Testing six moments of three qubits

X, Y, Z are Pauli matrices. Does any state have these means?
  (a) ⟨Z₃⟩ = −0.2, ⟨X₁X₃⟩ = 0, ⟨Z₁X₂⟩ = −0.2, ⟨Z₂Z₃⟩ = 0.4, ⟨X₁Z₂X₃⟩ = 0.4, ⟨Y₁X₂Y₃⟩ = 0
  (b) ⟨Z₃⟩ = −0.9, ⟨X₁X₃⟩ = 0.1, ⟨Z₁X₂⟩ = 0.3, ⟨Z₂Z₃⟩ = 0.8, ⟨X₁Z₂X₃⟩ = 0.1, ⟨Y₁X₂Y₃⟩ = 0.5
  (c) ⟨Z₃⟩ = 0.1, ⟨X₁X₃⟩ = 0.1, ⟨Z₁X₂⟩ = 0.7, ⟨Z₂Z₃⟩ = −0.3, ⟨X₁Z₂X₃⟩ = 0.8, ⟨Y₁X₂Y₃⟩ = −0.6
  (d) ⟨Z₃⟩ = 0.5, ⟨X₁X₃⟩ = −0.3, ⟨Z₁X₂⟩ = −0.7, ⟨Z₂Z₃⟩ = −0.1, ⟨X₁Z₂X₃⟩ = 0.1, ⟨Y₁X₂Y₃⟩ = 0.3

(a) For A = x₁ + x₂·Z₁X₂ + x₃·X₁X₃ + x₄·Z₂Z₃ + x₅·iX₁Y₃ with real x, every state has ⟨A†A⟩ = xᵀMx ≥ 0. Here Mᵢⱼ is the real part of ⟨Oᵢ†Oⱼ⟩, for the operators O in A:
  M₁₁ = 1; M₁₂ = ⟨Z₁X₂⟩; M₁₃ = ⟨X₁X₃⟩; M₁₄ = ⟨Z₂Z₃⟩; M₁₅ = 0
  M₂₂ = 1; M₂₃ = 0; M₂₄ = 0; M₂₅ = −⟨Y₁X₂Y₃⟩
  M₃₃ = 1; M₃₄ = 0; M₃₅ = −⟨Z₃⟩
  M₄₄ = 1; M₄₅ = ⟨X₁Z₂X₃⟩
  M₅₅ = 1
With the given numbers, M = [[1, −0.2, 0, 0.4, 0], [−0.2, 1, 0, 0, 0], [0, 0, 1, 0, 0.2], [0.4, 0, 0, 1, 0.4], [0, 0, 0.2, 0.4, 1]]. No principal 2 × 2 minor is negative. Completing squares,
  5xᵀMx = (1/5)(−x₁ + 5x₂)² + (1/5)(5x₃ + x₅)² + (1/30)(12x₁ + 5x₄)² + (1/30)(5x₄ + 12x₅)² + (10/3)x₄².

No square has a negative coefficient, which proves nothing by itself. But the means are those of |↑↑↑⟩ − |↑↓↑⟩ + 2|↑↓↓⟩ − |↓↑↑⟩ + |↓↑↓⟩ − |↓↓↑⟩ − |↓↓↓⟩ (with Z = 1 on ↑), of squared norm 10.

(b) With the given numbers, M = [[1, 0.3, 0.1, 0.8, 0], [0.3, 1, 0, 0, −0.5], [0.1, 0, 1, 0, 0.9], [0.8, 0, 0, 1, 0.1], [0, −0.5, 0.9, 0.1, 1]]. Completing squares,
  10xᵀMx = (1/10)(3x₁ + 10x₂ − 5x₅)² + (1/10)(x₁ + 10x₃ + 9x₅)² + (1/10)(8x₁ + 10x₄ + x₅)² + (1/65)(13x₁ − x₅)² − (93/130)x₅².

The squared forms are independent, so a negative coefficient makes xᵀMx negative for some x, and no state has these means. For example, A = Z₁X₂ − 2X₁X₃ + 2iX₁Y₃ demands 9 − 4⟨Y₁X₂Y₃⟩ + 8⟨Z₃⟩ ≥ 0, but 9 − 4·0.5 + 8·(−0.9) = −0.2.

(c) With the given numbers, M = [[1, 0.7, 0.1, −0.3, 0], [0.7, 1, 0, 0, 0.6], [0.1, 0, 1, 0, −0.1], [−0.3, 0, 0, 1, 0.8], [0, 0.6, −0.1, 0.8, 1]]. Completing squares,
  10xᵀMx = (1/10)(7x₁ + 10x₂ + 6x₅)² + (1/10)(x₁ + 10x₃ − x₅)² + (1/10)(−3x₁ + 10x₄ + 8x₅)² + (1/410)(41x₁ − 17x₅)² − (33/41)x₅².

No state has these means: A = 1 − 2Z₁X₂ − Z₂Z₃ + 2iX₁Y₃ demands 10 − 4⟨Z₁X₂⟩ − 2⟨Z₂Z₃⟩ + 8⟨Y₁X₂Y₃⟩ − 4⟨X₁Z₂X₃⟩ ≥ 0, but 10 − 4·0.7 − 2·(−0.3) + 8·(−0.6) − 4·0.8 = −0.2.

(d) With the given numbers, M = [[1, −0.7, −0.3, −0.1, 0], [−0.7, 1, 0, 0, −0.3], [−0.3, 0, 1, 0, −0.5], [−0.1, 0, 0, 1, 0.1], [0, −0.3, −0.5, 0.1, 1]]. Completing squares,
  10xᵀMx = (1/10)(−7x₁ + 10x₂ − 3x₅)² + (1/10)(−3x₁ + 10x₃ − 5x₅)² + (1/10)(−x₁ + 10x₄ + x₅)² + (1/26)(−7x₁ + 13x₅)² + (144/65)x₁².

The means pass, and are those of |↑↑↑⟩ + |↑↓↑⟩ + 2|↓↑↑⟩ − |↓↑↓⟩ + 3|↓↓↑⟩ − 2|↓↓↓⟩, of squared norm 20.